Weighted cluster bounds for the attractive Hubbard model on the diamond lattice at n = 1

Spin-½ electrons move on an infinite three-dimensional lattice with sites A and B in each cell. Each cell's bonds, with the far end's cell offset in brackets, are A–B, B–A(1,0,0), B–A(0,1,0), B–A(0,0,1). Each site has four bonds.

  H = −Σ_bonds t T_ij + Σ_sites (U/2) q_i²,

with T_ij = Σ_σ (c†_iσ c_jσ + h.c.) and q_i = n_i − 1. Here t = 1 and U = −2. There is n = 1 electron per site, and e is the ground-state energy per site. How well do clusters of 2 to 8 sites, and stars, bound e from below?

Bounds are rounded outwards (lower ones down, upper ones up), and levels are rounded down unless marked “about”. Unless stated otherwise, gaps and percentages come from the printed numbers.

Single bonds. Sharing each site's terms equally among its bonds writes H as a sum of two-site operators h.
  4 per cell: h = −T_12 − 0.25(q_1² + q_2²). Its covalent and even ionic singlets form [[0, −2], [−2, −0.5]]. With N = 0 to 4 electrons the lowest levels are −0.5, −1.25, −0.25 − 0.25√65 ≥ −2.2656, −1.25 and −0.5.
The minima add, so e ≥ 4 × (−2.2656)/2 = −4.5312.

Stars. Give each site its own terms and half of each of its bonds. Its neighbours then enter through a single orbital 2, with hopping ½√(Σt²).
  Σt² = 4 × 1², so h = −T_12 − q_1², with lowest levels −1, −0.5 − 0.5√5 ≥ −1.6181, −0.5 − 0.5√17 ≥ −2.5616, −0.5 − 0.5√5 ≥ −1.6181 and −1 for N = 0 to 4.
So e ≥ 2 × (−2.5616)/2 = −2.5616.

Upper bounds come from trial states. Uncorrelated sites, filled at random so as to minimize just the on-site terms, have energy −1. A Hartree–Fock state with no appreciable local spins and about equal densities on all sites gives e ≤ −2.2977. Separate rods holding 3/4 of the bonds, in matrix-product states of bond dimension 50, give e ≤ −1.9651. A gap is the distance from a lower bound to −2.2977, relative to the energy −1 + 2.2977 = 1.2977 gained over the uncorrelated sites.

Anderson's clusters. Averaging a ground state over the lattice's symmetries keeps its energy and gives equivalent terms equal means. All sites are equivalent. So if a cluster operator h has the same total coefficient, for each type of term, as one cell of H, then 2e = ⟨h⟩, which is at least the lowest level λ of h over all sectors of particle number and Sᶻ. Particle–hole symmetry makes a chemical potential unnecessary. A cluster's means refer to the lowest state of h, or to a mixture if there are several. The table gives the lower bound on e when each total is shared equally, and when the shares are optimized. Sites are named by position, so B100 is site B of cell (1,0,0).
row | sites | shape | bonds | largest sector | equal weights | optimized | gap | seconds
(a) | A000 B000 A001 | path | 2 | 9 | −3.4383 | −3.3723 | 83% | <0.1
(b) | A000 B000 A001 A010 | star | 3 | 36 | −2.9949 | −2.8630 | 44% | <0.1
(c) | A000 B000 A001 A010 A100 | star | 4 | 100 | −2.7390 | −2.5616 | 20% | 0.1
(d) | B000 A001 B001 A010 B010 A011 | 6-ring | 6 | 400 | −3.2004 | −3.2004 | 70% | 0.1
(e) | A000 B000 A001 B001 A010 A100 | tree | 5 | 400 | −2.9681 | −2.5616 | 20% | 0.6
(f) | A001 B001 B010 A011 B100 A101 A110 | 6-ring, one dangling site | 7 | 1225 | −3.0539 | −2.8630 | 44% | 2
(g) | A001 B001 A002 B010 A011 B011 A101 | tree | 6 | 1225 | −2.8611 | −2.5616 | 20% | 2
(h) | B000 A001 B001 A010 B010 B100 A101 A110 | 8-ring | 8 | 4900 | −2.9881 | −2.9881 | 53% | 1
(i) | A011 B011 A012 A021 B101 B110 A111 B111 | tree | 7 | 4900 | −2.7514 | −2.5533 | 20% | 4
With equal weights (d), (e), (f), (g), (h) and (i) each lose to some smaller cluster. Optimized, (c) with 5 sites beats every equal-weight row. At equal size, optimized (e) beats (d), (g) beats (f) and (i) beats (h) despite having fewer bonds.

Number the sites as listed, from 1. Row (a) has bonds 12 23. Its optimized weights round to
  h = −4(T_12 + T_23)/2 − 2 q_2².
With 0, 1, 2, … electrons the lowest levels are about −2.00, −4.00, −6.745, −6.745, −6.745, −4.00, −2.00. The proved minimum gives e ≥ −6.7446/2 = −3.3723.

Row (b) has bonds 12 23 24. Its optimized weights round to
  h = −4(T_12 + T_23 + T_24)/3 − 2 q_2².
The levels are about −2.00, −3.52, −5.726, −5.726, −5.726, −5.726, −5.726, −3.52, −2.00. The proved minimum gives e ≥ −5.7259/2 ≥ −2.8630.

Row (c) has bonds 12 23 24 25. Its optimized weights round to
  h = −4(T_12 + T_23 + T_24 + T_25)/4 − 2 q_2².
The levels are about −2.00, −3.24, −5.123, −5.123, −5.123, −5.123, −5.123, −5.123, −5.123, −3.24, −2.00. The proved minimum gives e ≥ −5.1232/2 = −2.5616.

Row (i) has bonds 12 23 24 27 57 67 78. In its certificate, h is the sum over rows of the coefficient times the average of the operators.
operators | equal share | mean at equal shares (uncertified) | optimized coefficient, rounded
T_ij, total −4:
  T_12, T_23, T_24, T_57, T_67, T_78 | 6/7 | 1.09 | −2.98
  T_27 | 1/7 | 0.57 | −1.02
q_i², total −2:
  q_1², q_3², q_4², q_5², q_6², q_8² | 3/4 | 0.77 | 0
  q_2², q_7² | 1/4 | 0.54 | −2
The levels are about −2.00, −2.87, −4.22, −4.63, −5.107, −5.107, −5.107, −5.107, −5.107, −5.107, −5.107, −5.107, −5.107, −4.63, −4.22, −2.87, −2.00. The proved minimum gives e ≥ −5.1066/2 = −2.5533. Equal weights let ⟨T_12⟩ exceed ⟨T_27⟩ by 0.52, and the optimum brings both to about 0.97.

Reweighting (i) gains 0.1981, or 44% of its gap at equal weights. By the unrounded bounds of separate runs, reweighting only q_i² gives 68% of that gain and only T_ij gives 25%.

The gap 0.2556 of (i) splits among the terms of H by the difference of their uncertified means:
term | coefficient per site | mean in the bound | in the best trial state | part of the gap
T_ij | −2 | 0.974 | 0.899 | 0.150
q_i² | −1 | 0.606 | 0.500 | 0.106

Result: −2.5533 ≤ e ≤ −2.2977, a gap of 20%. The lower bound comes from row (i), as worked above.